Is Seidl's plan optimal for four particles with a Gaussian repulsion?

On a continuous line, the unit cells from x = 0 to 9 have constant densities ρ = A 0.85, B 0.7, C 0.6, D 0.5, E 0.4, F 0.3, G 0.25, H 0.2, J 0.2. Pairs at distance d repel with w = exp(−d²/12.25). V is the least mean repulsion of any plan, a joint distribution of the 4 positions with density ρ.

Bounds on V are rounded outwards (lower ones down, upper ones up), and percentages come from the printed numbers. Numbers after “at least” are rounded down, and those after “within” up, as is the constant κ.

With ∫xρ = 13 and ∫x²ρ ≈ 65.4333, the mean d² of a pair is at most (2/3)(65.4333 − 169/4) ≈ 15.456, which would need a fixed centre of mass. As w is falling and convex in d², V ≥ 1.699.

The running totals of ρ are 0.85, 1.55, 2.15, 2.65, 3.05, 3.35, 3.6, 3.8, 4. Seidl's plan puts particles where they reach t, t + 1, t + 2 and t + 3, for t uniform in (0, 1), moving linearly through
t | positions | repulsion, at the unrounded positions
0 | 0, 1.21, 2.75, 4.88 | 3.421
0.05 | 0.06, 1.29, 2.83, 5 | 3.382
0.15 | 0.18, 1.43, 3, 5.33 | 3.262
0.35 | 0.41, 1.71, 3.4, 6 | 3.023
0.55 | 0.65, 2, 3.8, 6.8 | 2.751
0.6 | 0.71, 2.08, 3.9, 7 | 2.690
0.65 | 0.76, 2.17, 4, 7.25 | 2.613
0.8 | 0.94, 2.42, 4.38, 8 | 2.388
0.85 | 1, 2.5, 4.5, 8.25 | 2.320
1 | 1.21, 2.75, 4.88, 9 | 2.149
Integrating over t gives V ≤ 2.80305. The plan would be optimal if w were convex in d, but w is concave below d ≈ 2.47. The tangent at d = 3.93 stays under w down to 0, and using it on that stretch makes w convex and gives V ≥ 2.54174. The two differ because neighbours come within 1.22.

A plan on cell centres becomes a continuous one, with the same distances, when all particles slide together across their cells. This one gives V ≤ 2.812:
probability | cells | d | repulsion, rounded
0.2 | ABDF | 1, 3, 5, 2, 4, 2 | 0.922 + 0.480 + 0.130 + 0.721 + 0.271 + 0.721 = 3.245
0.05 | ABDG | 1, 3, 6, 2, 5, 3 | 0.922 + 0.480 + 0.053 + 0.721 + 0.130 + 0.480 = 2.786
0.05 | ABEE | 1, 4, 4, 3, 3, 0 | 0.922 + 0.271 + 0.271 + 0.480 + 0.480 + 1.000 = 3.424
0.1 | ABEF | 1, 4, 5, 3, 4, 1 | 0.922 + 0.271 + 0.130 + 0.480 + 0.271 + 0.922 = 2.996
0.15 | ACCG | 2, 2, 6, 0, 4, 4 | 0.721 + 0.721 + 0.053 + 1.000 + 0.271 + 0.271 = 3.037
0.05 | ACDG | 2, 3, 6, 1, 4, 3 | 0.721 + 0.480 + 0.053 + 0.922 + 0.271 + 0.480 = 2.927
0.2 | ACDH | 2, 3, 7, 1, 5, 4 | 0.721 + 0.480 + 0.018 + 0.922 + 0.130 + 0.271 = 2.542
0.05 | ACEJ | 2, 4, 8, 2, 6, 4 | 0.721 + 0.271 + 0.005 + 0.721 + 0.053 + 0.271 = 2.042
0.15 | BBEJ | 0, 3, 7, 3, 7, 4 | 1.000 + 0.480 + 0.018 + 0.480 + 0.018 + 0.271 = 2.267

For a lower bound, take any plan and round each coordinate up or down at random, independently and without bias, to a mesh of spacing h. That adds a variance of h²/6 on average, so if w″ ≤ κ the repulsion rises by at most κh²/6 for each pair, or κh² in all. Here w″ peaks at d² = 18.375, and κ = 0.0729 suffices. Whatever the plan, each cell's weight goes equally to its ends, giving node occupations m. So for any potential u on the nodes, the rounded plan costs at least the mesh bound, Σmu + min(repulsion − Σu), minimized over all their configurations. For h = 1, with an optimal u rounded:
x = 0, 1, 2, 3, 4, 5, 6, 7, 8, 9: m = 0.425, 0.775, 0.65, 0.55, 0.45, 0.35, 0.275, 0.225, 0.2, 0.1; u = 1.199, 1.642, 1.904, 1.915, 1.747, 1.408, 0.926, 0.509, 0.188, 0
Rounded down, Σmu is 5.7587 and the minimum is −3.0187, with particles at 0, 3, 3 and 7.

Finer meshes, with upper bounds from sliding plans across cells of side h (the best of which stands for V in gap/V), give
h | nodes | mesh bound | κh², rounded up | V ≥ | V ≤ | gap/V | time
1 | 10 | 2.740 | 0.073 | 2.667 | 2.812 | 5.2% | 0.02 s
1/2 | 19 | 2.767 | 0.019 | 2.748 | 2.786 | 1.4% | 0.02 s
1/4 | 37 | 2.7739 | 0.0046 | 2.7693 | 2.7782 | 0.32% | 0.1 s
1/8 | 73 | 2.77549 | 0.00114 | 2.77435 | 2.77656 | 0.080% | 1 s
1/16 | 145 | 2.77588 | 0.00029 | 2.77559 | 2.77615 | 0.020% | 14 s

In the finest mesh plan, particles can coincide, and the centre of mass has variance 0.19, against 0.42 in Seidl's. A particle's mean distance to its nearest neighbour, by its cell, is (uncertified)
cell | A | B | C | D | E | F | G | H | J
Seidl's plan | 1.33 | 1.33 | 1.48 | 1.71 | 2.00 | 2.39 | 2.85 | 3.37 | 3.88
mesh plan | 1.49 | 0.60 | 0.69 | 1.38 | 1.49 | 1.66 | 3.51 | 3.88 | 4.16

The best of these bounds are 2.77559 ≤ V ≤ 2.77615, so Seidl's plan is too high by at least 0.96%. Changing the range in w = exp(−d²/s), and taking the better of the mesh h = 1/8 and the bounds from Seidl's plan:
s | V ≥ | V ≤ | Seidl's plan | which is
1 | 0.2107 | 0.2108 | 0.2108 | optimal, as the tangent at d = 1.13 leaves w unchanged at all its distances
4 | 1.31526 | 1.31966 | 1.32126 | too high by at least 0.12%
30.25 | 4.0158 | 4.0172 | 4.0772 | too high by at least 1.4%
110.25 | 5.2685 | 5.2692 | 5.3091 | too high by at least 0.75%